A ground-state bootstrap for a spin-½ chain with XYY, YZY, YY and Z terms

Each site n ∈ ℤ has a spin ½, with Pauli matrices Xₙ, Yₙ, Zₙ, and

H = Σₙ [−XₙYₙ₊₁Yₙ₊₂ + 1.5 YₙZₙ₊₁Yₙ₊₂ − YₙYₙ₊₁ + 2 Zₙ].

Without a trial state, bound ⟨YₙZₙ₊₁Yₙ₊₂⟩ and the energy per site, e, in every translation-invariant ground state.

Bounds are rounded outwards (lower ones down, upper ones up). Widths and percentages come from the printed bounds.

A ground state is stationary and no local operator A can lower its energy, so ⟨[H, A]⟩ = 0 and ⟨A†[H, A]⟩ ≥ 0. Here

[H, Xₙ] = 2i(2Yₙ + Yₙ₋₁Zₙ + ZₙYₙ₊₁ + Xₙ₋₂Yₙ₋₁Zₙ − 1.5Yₙ₋₂Zₙ₋₁Zₙ + Xₙ₋₁ZₙYₙ₊₁ + 1.5Yₙ₋₁YₙYₙ₊₁ − 1.5ZₙZₙ₊₁Yₙ₊₂),
[H, Yₙ] = 2i(−2Xₙ − 1.5Yₙ₋₁XₙYₙ₊₁ − ZₙYₙ₊₁Yₙ₊₂),
[H, Zₙ] = 2i(−Yₙ₋₁Xₙ − XₙYₙ₊₁ − Xₙ₋₂Yₙ₋₁Xₙ + 1.5Yₙ₋₂Zₙ₋₁Xₙ − Xₙ₋₁XₙYₙ₊₁ + 1.5XₙZₙ₊₁Yₙ₊₂ + YₙYₙ₊₁Yₙ₊₂).

A semidefinite program over locally translation-invariant density matrices on four spins gives only ⟨YₙZₙ₊₁Yₙ₊₂⟩ ≥ −1. Each line adds one equation, or the real part of one inequality, rescaled and with its strings translated to the origin. It was picked for its gain and brevity, from up to 12 violated ones tried at that step. Its value at the previous optimum and the program's new bound follow. Any last steps that gained almost nothing are left out.
- A = Y₁X₂: ⟨2Z₁ − 4X₁X₂ + 7Y₁Y₂ + 2X₁Z₃ + 2Y₁Z₂Y₃ − 3Y₁Z₂Z₃Y₄⟩ = 0 (was −2.00), and now ⟨YₙZₙ₊₁Yₙ₊₂⟩ ≥ −0.982.
- A = Y₁: ⟨4X₁ + 3Y₁X₂Y₃ + 2Z₁Y₂Y₃⟩ = 0 (was 0.36), and now ⟨YₙZₙ₊₁Yₙ₊₂⟩ ≥ −0.976.

Starting afresh from ⟨YₙZₙ₊₁Yₙ₊₂⟩ ≤ 1:
- A = 2X₁ − iY₁: ⟨20Z₁ − 16Y₁Y₂ + 12Y₁Y₃ − 18X₁Y₂Y₃ + 39Y₁Z₂Y₃⟩ ≤ −16 (was 39.00), and now ⟨YₙZₙ₊₁Yₙ₊₂⟩ ≤ 0.283.
- A = Y₂ − iZ₁X₂ + iZ₁Z₂: ⟨4X₁ − 8Y₁Y₂ − 2X₁Y₂Y₃ − 3Y₁X₂Y₃ + 24Y₁Z₂Y₃ − 2Z₁Y₂Y₃ + 4Z₁Y₃Y₄⟩ ≤ 0 (was 4.97), and now ⟨YₙZₙ₊₁Yₙ₊₂⟩ ≤ 0.200.
- A = X₁ − iY₁: ⟨4Z₁ − 2Y₁Y₂ + 3Y₁Y₃ − 3X₁Y₂Y₃ + 6Y₁Z₂Y₃⟩ ≤ −4 (was −2.91), and now ⟨YₙZₙ₊₁Yₙ₊₂⟩ ≤ 0.140.
- A = X₁X₂ − 2iY₁X₂ − Y₁Y₂: ⟨16Z₁ − 5Y₁Y₂ + 8Z₁Z₂ + 3Y₁Y₃ − 4X₁Y₂Y₃ − Y₁X₂Y₃ + 9Y₁Z₂Y₃ − 2Z₁Y₂Y₃ + 3Z₁Y₂Z₃Y₄⟩ ≤ −8 (was −7.22), and now ⟨YₙZₙ₊₁Yₙ₊₂⟩ ≤ 0.132.

Starting afresh from e ≤ 2.780:
- A = X₁X₂ − iY₁X₂: ⟨8Z₁ − 4Y₁Y₂ + 4Z₁Z₂ − 3X₁Y₂Y₃ + 6Y₁Z₂Y₃ − 2Z₁Y₂Y₃ + 3Z₁Y₂Z₃Y₄⟩ ≤ −4 (was 14.83), and now e ≤ 0.237.
- A = 2X₂ − 2iY₂ − Z₁X₂: ⟨20Z₁ − 20Y₁Y₂ − 16Z₁Z₂ + 12Y₁Y₃ − 26X₁Y₂Y₃ + 57Y₁Z₂Y₃ + 8Z₁Y₂Y₃ − 12Z₁Y₂Z₃Y₄⟩ ≤ −32 (was 20.54), and now e ≤ −0.336.
- A = X₁X₂ − iY₁X₂ − Y₁Y₂: ⟨20Z₁ − 4Y₁Y₂ + 8Z₁Z₂ + 3Y₁Y₃ − 5X₁Y₂Y₃ − 2Y₁X₂Y₃ + 9Y₁Z₂Y₃ − 2Z₁Y₂Y₃ + 3Z₁Y₂Z₃Y₄⟩ ≤ −8 (was −4.14), and now e ≤ −0.620.

The state may be averaged over complex conjugation and over the Pauli strings that commute with H, which settles many equations. With the remaining ones that fit the window (for single strings A within it), and the inequalities of all A on k adjacent spins, the bounds are as follows. Widths are those of e, relative to the estimate |e| ≈ 2.59614 from the trial state below.

spins | k | equations | ⟨YₙZₙ₊₁Yₙ₊₂⟩ | e | width / |e| | time
3 | 1 | 1 | −1 to 0.251 | −2.850 to −0.274 | 99% | 0.06 s
4 | 2 | 5 | −0.910 to 0.046 | −2.780 to −1.359 | 55% | 0.2 s
5 | 3 | 22 | −0.709 to −0.162 | −2.6533 to −2.071 | 22% | 1 s
6 | 3 | 92 | −0.653 to −0.207 | −2.652 to −2.140 | 20% | 27 s

A matrix-product state of bond dimension 32 has ⟨YₙZₙ₊₁Yₙ₊₂⟩ = −0.4927 and proves e ≤ −2.59614. On five spins:

conditions | ⟨YₙZₙ₊₁Yₙ₊₂⟩
equations only | −0.833 to 0.798
equations, k = 1 | −0.833 to 0.007
equations, k = 2 | −0.809 to −0.080
equations, k = 3 | −0.709 to −0.162
e ≤ −2.59614 only | −0.653 to −0.311
equations, k = 3, e ≤ −2.59614 | −0.553 to −0.393

The interval from commutators, of width 0.547, is 1.6 times wider than the one from the trial energy, of width 0.342. On five spins positivity alone gives e ≥ −2.6576, and commutators raise that to −2.6533, closing about 7% of its gap to −2.59614. Without a trial state, the best bounds are −0.653 ≤ ⟨YₙZₙ₊₁Yₙ₊₂⟩ ≤ −0.207 and −2.652 ≤ e ≤ −2.140. They come from the first table's row for six spins. The programs' certificates are not printed.